The shared triton in nitrosoformaldehyde oxime

In nitrosoformaldehyde oxime (SMILES O=N/C=N\O), let x be the part of the nuclei's displacement that changes sign when the triton moves from one O to the other, and y the accompanying part that does not, in mass-weighted units of 0.575 and 0.499 √u Å. In cm⁻¹, on the whole plane,

H = −51 ∂²/∂x² − 67.7 ∂²/∂y² + V(x) + 2200(y − x²)², V = −2232.3x² + 1256.6x⁴.

The surface was fitted to MP2/def2-TZVPP energies near the valley, for |x| ≤ 1 (rms error 40 cm⁻¹); the rounded numbers define H. With other modes frozen and an approximate barrier, its splittings can be far from the molecule's. Bound the lowest levels that are even and odd in x, E₀ and E₁, and δ = E₁ − E₀. All claims are about this model, not about experiment.

Bounds, including intermediate ones, derived ones and any figure marked "at least", are rounded outwards (lower ones down, upper ones up). Percentages and values of δ come from the printed numbers.

The valley y = x² has minima of −991.4 at x = ±0.942. At each x, the motion in y is an oscillator with ground energy √(67.7·2200) ≥ 385.927. Replacing it by that number lowers H (Brattsev and Epstein's form of the Born–Oppenheimer bound). The remaining −51 d²/dx² + V has certified levels above −558.313 and −539.138, so E₀ and E₁ are at least −172.386 and −153.211.

The same oscillator state, f(x)exp(−a(y − x²)²/2) with a = √(2200/67.7), gives Born and Huang's upper bounds. Its dependence on x adds 2·51·ax² ≤ 581.5x² to V, and the levels are at most 167.114 and 247.209. Holding the Gaussian at y = 0.64 instead turns V into 901.12 − 5048.3x² + 3456.6x⁴, and gives 116.569 and 125.767.

For a convergent lower bound, set aside 0.2 of the spring as a fixed oscillator:

2200(y − x²)² = 440(y − 0.64)² + 1760S² − (440/0.8)(x² − 0.64)², S = y − 0.64 − (x² − 0.64)/0.8.

V plus the negative term is about −18603.95 + 5679.02x² + 706.6(x² − 5.1)². So H is two oscillators, with quanta 1076.3 and 345.18, plus squares. Bazley and Fox's S² ≥ SPS, with P the projector on products of N states in x, of one parity, and L in y, and the like for the other square, leaves a finite matrix. The upper ends are Ritz values in (N + 1) × (L + 1) states. Past 8 × 6, each row is the tightest on E₀ of three sizes tried.

N × L | E₀ | E₁ | δ | time
3 × 2 | [−11284, 95] | [−10139, 94] | [−10234, 11378] | 20 ms
4 × 3 | [−8977, 21] | [−7799, 38] | [−7820, 9015] | 30 ms
6 × 4 | [−4172, 2] | [−2937, 26] | [−2939, 4198] | 30 ms
8 × 6 | [−3.0, −1.2] | [21.5, 23.2] | [22.7, 26.2] | 40 ms
11 × 8 | [−1.62, −1.47] | [22.71, 22.88] | [24.18, 24.50] | 60 ms
11 × 14 | [−1.50657, −1.50582] | [22.84233, 22.84280] | [24.3481, 24.3494] | 200 ms

This passes the adiabatic lower bound at 8 × 6. Relative to the zero-point energy 990, that bound is off by 17%, Born and Huang's by 17% and the fixed Gaussian's by 12%. For this model of nitrosoformaldehyde oxime with a triton, the best bounds above give 24.3481 ≤ δ ≤ 24.3494. Differences of one-sided bounds are not bounds: the valley alone gives δ ≈ 19.175 (too low), Born and Huang's state gives δ ≈ 80.095 (too high) and the fixed Gaussian gives δ ≈ 9.198 (too low). E₀ lies below the saddle's energy plus the zero-point energy in y, by at least 380.

Gaps and ratios use the printed bounds unless stated. Intermediate decimals and uncertified values are each rounded from full precision.